A particle in a polyomino of 15 squares

· · A B ·
C D E F G
· H I J K
L M N O ·

A to O are unit squares. Bound the lowest eigenvalue λ of the continuum −∇² in the lettered region, with ψ = 0 on its walls. Is the five-point finite-difference eigenvalue a bound here?

Bounds are rounded outwards (lower ones down, upper ones up). Gaps and percentages come from the printed bounds.

Enlarging the region lowers λ, so the enclosing 5×4 box gives λ ≥ π²(1/25 + 1/16) ≥ 1.011. Rounding it into a disc of the same area 15 also lowers it (Faber–Krahn), so λ ≥ 2.4048²π/15 ≥ 1.211. Along a wall-to-wall chord of length ℓ, the kinetic energy is at least π²/ℓ² per unit probability. Summed over the axis-parallel chords through a point, 1/ℓ² is 1/25 + 1/16 = 41/400 in E and F; 1/16 + 1/16 = 1/8 in I, J, N and O; 1/25 + 1/9 = 34/225 in D; 1/16 + 1/9 = 25/144 in H and M; 1/25 + 1/4 = 29/100 in G; 1/16 + 1/4 = 5/16 in A, B and K; and no less in C and L. So λ ≥ 41π²/400 ≥ 1.011.

The inscribed 3×3 rectangle DEFHIJMNO gives λ ≤ 2π²/9 ≤ 2.194. A better trial state mixes the normalized ground states of three rectangles, each extended by zero: u₁ on DEFHIJMNO (3×3, level 2.194), u₂ on ABEFIJNO (2×4, level 3.085) and u₃ on DEFGHIJK (4×2, level 3.085). Where they overlap, (∫uᵢuⱼ, ∫∇uᵢ·∇uⱼ) is (0.722, 1.24) for u₁u₂ and u₁u₃; (0.720, 0.889) for u₂u₃. These are rounded to the safe side, and ψ = 5u₁ + 2u₂ + 2u₃ has ∫ψ² ≥ 67.64 and ∫|∇ψ|² ≤ 136.242, so λ ≤ 2.015.

Hersch's method gives each shared edge its own number p, and adds p∫ψ² over that edge to the energy on one side and −p∫ψ² on the other, which changes nothing in total. Each square then separates into intervals with these Robin coefficients at their ends (∞ at walls), and λ is at least the lowest square's level. The table gives each interval's two coefficients and its ground state, with rounded constants and coordinates measured within the square, and adds up the exact levels, each rounded down.

square | x ends: ground state | y ends: ground state | level ≥
A | (∞, 0): sin(πx/2) | (−1.3, ∞): sinh(0.978(1−y)) | 2.467 − 0.956 = 1.511
B | (0, ∞): cos(πx/2) | (−1.3, ∞): sinh(0.978(1−y)) | 2.467 − 0.956 = 1.511
C | (∞, −2.9): sinh(2.88x) | (∞, ∞): sin(πy) | −8.306 + 9.869 = 1.563
D | (2.9, −1.1): sinh(0.942x + 0.34) | (0, ∞): cos(πy/2) | −0.887 + 2.467 = 1.580
E | (1.1, 0.1): cos(0.958x − 0.85) | (−0.2, 1.3): sin(0.780(1−y) + 0.54) | 0.918 + 0.607 = 1.525
F | (−0.1, 1.3): cos(0.868x + 0.11) | (−0.1, 1.3): cos(0.868y + 0.11) | 0.752 + 0.752 = 1.504
G | (−1.3, ∞): sinh(0.978(1−x)) | (0, ∞): cos(πy/2) | −0.956 + 2.467 = 1.511
H | (∞, −0.6): sin(1.05x) | (0.5, 0): cos(0.653(1−y)) | 1.108 + 0.426 = 1.534
I | (0.6, 0.2): cos(0.848x − 0.62) | (0.7, 0.2): cos(0.889y − 0.67) | 0.718 + 0.789 = 1.507
J | (−0.2, 1.3): sin(0.780(1−x) + 0.54) | (1.1, 0.1): cos(0.958y − 0.85) | 0.607 + 0.918 = 1.525
K | (−1.3, ∞): sinh(0.978(1−x)) | (∞, 0): sin(πy/2) | −0.956 + 2.467 = 1.511
L | (∞, −2.9): sinh(2.88x) | (∞, ∞): sin(πy) | −8.306 + 9.869 = 1.563
M | (2.9, −0.6): sin(0.560x + 0.19) | (∞, −0.5): sin(1.17y) | 0.314 + 1.358 = 1.672
N | (0.6, 0.2): cos(0.848x − 0.62) | (∞, −0.7): sin(0.921y) | 0.718 + 0.847 = 1.565
O | (−0.2, ∞): sin(1.43(1−x)) | (∞, −1.1): sinh(0.553y) | 2.050 − 0.307 = 1.743

Hence λ ≥ 1.504, set by F. Subdividing tightens this. Each row below uses the optimal p on its grid for the lower bound, and Rayleigh–Ritz with piecewise biquadratic functions for the upper one. Graded parts grow as 1:3:5:… from both ends.

parts per side | numbers p | functions | lower | upper | gap/upper | time
1 | 20 | 41 | 1.531 | 1.655 | 7.5% | 6 ms
2 equal | 100 | 201 | 1.575 | 1.641 | 4.0% | 20 ms
4 equal | 440 | 881 | 1.603 | 1.635 | 2.0% | 30 ms
8 equal | 1840 | 3681 | 1.618 | 1.633 | 0.92% | 0.1 s
8 graded | 1840 | 3681 | 1.6243 | 1.6314 | 0.44% | 0.1 s
16 graded | 7520 | 15041 | 1.6290 | 1.6312 | 0.13% | 0.8 s

The certificate's 1.504 closes 70% of the gap between Faber–Krahn's 1.211 and the upper bound 1.6312.

On a box, the five-point Laplacian always underestimates λ. On this region it gives, in floating point:

spacing | inner points | eigenvalue | verdict
1/2 | 41 | 1.6932 | too high
1/3 | 106 | 1.6729 | too high
1/4 | 201 | 1.6616 | too high
1/6 | 481 | 1.6500 | too high
1/8 | 881 | 1.6444 | too high
1/12 | 2041 | 1.6391 | too high
1/16 | 3681 | 1.6367 | too high
1/24 | 8401 | 1.6344 | too high

So it is not a lower bound here.